Particular solutions in a convex hexagon

The vertices are A(0, 0), B(2, 1), C(6, 4), D(7, 6), E(1, 6) and F(0, 5), anticlockwise. Enclose the lowest eigenvalues of the continuum −∇² with hard walls.

Bounds are rounded outwards (lower ones down, upper ones up), and the relative error ε is rounded up.

In polar coordinates about a corner, with θ = 0 on the next side and continuous across the polygon, write [ν] = J_ν(0.949r) sin νθ. If ν is a multiple of 180°/angle, this vanishes on both adjacent sides. The sum u of the terms below solves −∇²u = 0.949²u exactly, and is fitted to be small on the walls. Every fit starts from an accurate finite-element estimate of the level.

corner | angle | terms | r, θ at (2.5, 4) | value there
A | 63.43° | 1.45[2.838] | 4.717, 31.4° | 0.6053
B | 169.70° | 0.61[1.061] + 0.13[2.121] + 1.41[3.182] + 1.5[4.243] | 3.041, 43.7° | 0.4578
C | 153.43° | 0.33[1.173] + 1.3[2.346] − 0.3[3.519] + 3.16[4.693] | 3.500, 116.6° | −0.6300
D | 63.43° | −1.89[2.838] | 4.924, 24.0° | −0.6880
E | 135° | 1.28[4/3] + 0.02[8/3] + 0.91[4] | 2.500, 81.9° | 0.6185
F | 135° | 1.05[4/3] + 1.51[8/3] − 1.2[4] | 2.693, 68.2° | 0.6326

side | u at its midpoint, corner by corner | proved bound on its size along the side
AB | −0.1897 + 0.4773 − 0.3067 + 0.0256 = 0.0065 | 0.012
BC | 0.1611 − 0.5168 − 0.1412 + 0.5090 = 0.0121 | 0.013
CD | −0.2212 + 0.2753 + 0.1481 − 0.2055 = −0.0033 | 0.017
DE | −0.2601 + 0.8308 + 0.2609 − 0.8409 = −0.0093 | 0.014
EF | 0.1021 − 0.9397 + 0.8507 + 0.0007 = 0.0138 | 0.015
FA | 0.2468 − 1.1814 + 0.5047 + 0.4193 = −0.0106 | 0.017

On the disc of radius 2 about (2.5, 4), the angular mean of u is 0.996 J₀(0.949r), whose square integrates to 0.996²π×2²(J₀² + J₁²), with J₀ = 0.283 and J₁ = 0.581 at the rim. So ‖u‖ ≥ 2.28. Then ε = (wall maximum)√area/‖u‖ ≤ 0.017√25.5/2.28 ≤ 0.038, and Moler–Payne puts a level between 0.949²/(1 ± ε), in [0.867, 0.937]. It is λ₁, since finite elements prove λ₂ ≥ 1.75. Longer sums, with the wavenumber refitted, give:

terms | relative error ε | lower | upper | time
24 | 0.0058 | 0.899 | 0.910 | 0.3 s
32 | 0.00040 | 0.90439 | 0.90513 | 0.4 s
40 | 3.2×10⁻⁵ | 0.904732 | 0.904791 | 0.5 s
48 | 2.0×10⁻⁶ | 0.9047601 | 0.9047638 | 0.7 s

With one corner left out and all 40 terms placed at the others, ε is 0.016 without F (ν = 4/3), 0.015 without E (ν = 4/3), 0.0094 without C (ν = 1.173), 0.0089 without B (ν = 1.061), 6.5×10⁻⁵ without A (ν = 2.838) and 4.9×10⁻⁵ without D (ν = 2.838).

Higher levels are enclosed in the same way, and numbered by finite-element bounds on their neighbours.

level | the one before ≤ | the next ≥ | ε, 48 terms | enclosure
2 | 0.905 | 2.41 | 1.1×10⁻⁵ | 1.772822 to 1.772862
3 | 1.78 | 2.96 | 1.3×10⁻⁵ | 2.446301 to 2.446366
4 | 2.45 | 3.68 | 3.4×10⁻⁵ | 3.01605 to 3.01626